Counting the bound states of a well between two plateaus

A particle on the line has H = −d²/dx² + V with V = 2 tanh⁴x + 8 tanh²x − 2 tanh x (ħ²/2m = 1). How many levels E₀ < E₁ < … lie below the continuum? Also enclose the highest of them.

Bounds are rounded outwards (lower ones down, upper ones up). Gaps and percentages come from the rounded numbers as printed.

Put t = tanh x ∈ (−1, 1), so that t′ = 1 − t² and V = 2t⁴ + 8t² − 2t, which tends to 12 on the left and 8 on the right. The continuum starts at 8, which is also the min–max value of any level that doesn't exist.

The Rosen–Morse potential V₀ = 12t² − 2t has levels eₙ = 12 − (3 − n)² − 1/(3 − n)² while 3 − n > 1, and a continuum from 10. Since
  V − V₀ + 2 = 2t⁴ − 4t² + 2 = 2(1 − t²)² ≥ 0
min–max gives E₂ ≥ 10 − 2 = 8. So there are at most two levels.

Take φ = e^(x/2) (sech x)^(3/2) and the orthogonal χ = (t − 1/3)φ. Matrix elements are taken as (g, Hh) = ∫(g′h′ + Vgh). Averaging over the normalized φ², (n + 3)⟨tⁿ⁺¹⟩ = n⟨tⁿ⁻¹⟩ + ⟨tⁿ⟩, so ⟨t⟩ = 1/3, ⟨t²⟩ = 1/3, ⟨t³⟩ = 1/5, ⟨t⁴⟩ = 1/5, ⟨t⁵⟩ = 1/7 and ⟨t⁶⟩ = 1/7. Then
  (φ, Hφ) = ⟨2t⁴ + 41t²/4 − 7t/2 + 1/4⟩ = 2/5 + 41/12 − 7/6 + 1/4 = 29/10
  (φ, Hχ) = ⟨2t⁵ − 2t⁴/3 + 47t³/4 − 89t²/12 − t/12 + 5/12⟩ = 2/7 − 2/15 + 47/20 − 89/36 − 1/36 + 5/12 = 44/105
  (χ, Hχ) = ⟨2t⁶ − 4t⁵/3 + 521t⁴/36 − 37t³/3 − 17t²/18 + 13t/9 + 25/36⟩ = 2/7 − 4/21 + 521/180 − 37/15 − 17/54 + 13/27 + 25/36 = 436/315
  ‖χ‖² = ⟨t² − 2t/3 + 1/9⟩ = 1/3 − 2/9 + 1/9 = 2/9
The Ritz values solve (E − 29/10)(E − 218/35) = 968/1225, so E₀ ≤ 639/140 − √((233/140)² + 968/1225) < 2.678 and E₁ ≤ 639/140 + √((233/140)² + 968/1225) < 6.452. That is below 8, so the count is exactly two.

The Rosen–Morse potential V₀ = 999t²/100 − 99t/50 has levels eₙ = 999/100 − (27/10 − n)² − (9801/10000)/(27/10 − n)² while 27/10 − n > 3√11/10, and a continuum from 801/100. Since
  V − V₀ + 51/100 = 2t⁴ − 199t²/100 − t/50 + 51/100 = 2(t² − 1/2)² + (1/100)(1 − t)² ≥ 0
min–max gives E₁ ≥ 195389/28900 − 51/100 = 3613/578.

So 6.250 ≤ E₁ ≤ 6.452, a gap of 13% of its binding energy (1.58). Numerically (uncertified) E₁ ≈ 6.4236. On the same scale the lower bound misses it by 11%, and the upper by 1.8%.